Ground state of a quantum graph with one independent loop and four Dirichlet ends

The wires are AB, AE, BC, BD, FH, GI, EO, FO of length 1; BE, DF, DG, AO, GO of length 2. On each, the Hamiltonian is −d²/dx². At an end marked O, ψ = 0. At the vertices A to I, ψ is continuous and its outgoing slopes add up to zero. Bound the lowest level λ₁.

Bounds are rounded outwards (lower ones down, upper ones up), and the tabulated energies are rounded up. Gaps come from the printed bounds.

The total length is 18, and cutting BC, FH or GI would isolate a part from O, so rearrangement onto an interval with one free end gives λ₁ ≥ π²/1296 ≥ 0.00761.

The torsion function w solves −w″ = 1. Its vertex values, named after the vertices, obey Σ(own − neighbour's)/ℓ = Σℓ/2, summed over a vertex's wires, of lengths ℓ:

5A − 2B − 2E = 4
−2A + 7B − 2C − 2D − E = 5
−2B + 2C = 1
−2B + 4D − F − G = 5
−2A − B + 5E = 4
−D + 5F − 2H = 4
−D + 4G − 2I = 5
−2F + 2H = 1
−2G + 2I = 1

So (A, B, C, D, E, F, G, H, I) = (268, 357, 381, 372, 217, 204, 330, 228, 354)/48.

wire | ℓ | w, with x from the first end | maximum | ∫w | ∫w²
AB | 1 | 67/12 + 113x/48 − x²/2 | 119/16 at B | 211/32 | 43.77
AE | 1 | 67/12 − 9x/16 − x²/2 | 67/12 at A | 5.14 | 26.47
BC | 1 | 119/16 + x − x²/2 | 127/16 at C | 373/48 | 60.41
BD | 1 | 119/16 + 13x/16 − x²/2 | 7.768 at x = 13/16 | 7.68 | 58.95
BE | 2 | 119/16 − 11x/24 − x²/2 | 119/16 at B | 101/8 | 81.16
DF | 2 | 31/4 − 3x/4 − x²/2 | 31/4 at D | 38/3 | 82.31
DG | 2 | 31/4 + 9x/16 − x²/2 | 7.908 at x = 9/16 | 367/24 | 117.09
FH | 1 | 17/4 + x − x²/2 | 19/4 at H | 55/12 | 21.03
GI | 1 | 55/8 + x − x²/2 | 59/8 at I | 173/24 | 51.98
AO | 2 | 67/12 − 43x/24 − x²/2 | 67/12 at A | 25/4 | 24.77
EO | 1 | 217/48 − 193x/48 − x²/2 | 217/48 at E | 75/32 | 7.20
FO | 1 | 17/4 − 15x/4 − x²/2 | 17/4 at F | 53/24 | 6.38
GO | 2 | 55/8 − 39x/16 − x²/2 | 55/8 at G | 181/24 | 36.36

For a positive function, the least value of −w″/w is a lower bound (Barta), so λ₁ ≥ 1/max w ≥ 0.1259. As a trial state, w gives λ₁ ≤ ∫w/∫w² ≈ 97.90/617.9, at most 0.1585.

Grounding one more vertex (ψ = 0 there) gives a lowest level of at most λ₂. The new torsion function peaks at 173/28 for A, 191/38 for B, 6.171 for C, 7/2 for D, 13/2 for E, 55/8 for F, 19/3 for G, 7.418 for H and 6.981 for I. With D grounded it has A = 3, B = 35/12, C = 41/12, E = 31/12, F = 5/3, G = 3, H = 13/6, I = 7/2 and peaks at I, so Barta gives λ₂ ≥ 0.285.

With more digits, the energy of w is 97.896/617.87 ≈ 0.15844, and its variance is 18/617.87 − 0.15844² ≈ 0.004029. Temple's bound is 0.15844 − 0.004029/(0.285 − 0.15844), so λ₁ ≥ 0.1266, above Barta's 0.1259. Each further step solves −v″ = w and replaces w by v. The table gives its energy and variance, and Temple's bound both with λ₂ ≥ 0.285 and with λ₂ ≥ 0.368, which an exact count of levels proves.

step | upper | variance | lower, with 0.285 | with 0.368 | smaller gap/upper | time so far
1 | 0.1585 | 0.00403 | 0.1266 | 0.1392 | 12% | <1 ms
2 | 0.15647 | 3.9×10⁻⁵ | 0.15616 | 0.15628 | 0.12% | 2 ms
3 | 0.1564056 | 2.09×10⁻⁶ | 0.1563893 | 0.1563957 | 0.0063% | 3 ms
4 | 0.156399572 | 2.54×10⁻⁷ | 0.1563975 | 0.1563983 | 0.00081% | 5 ms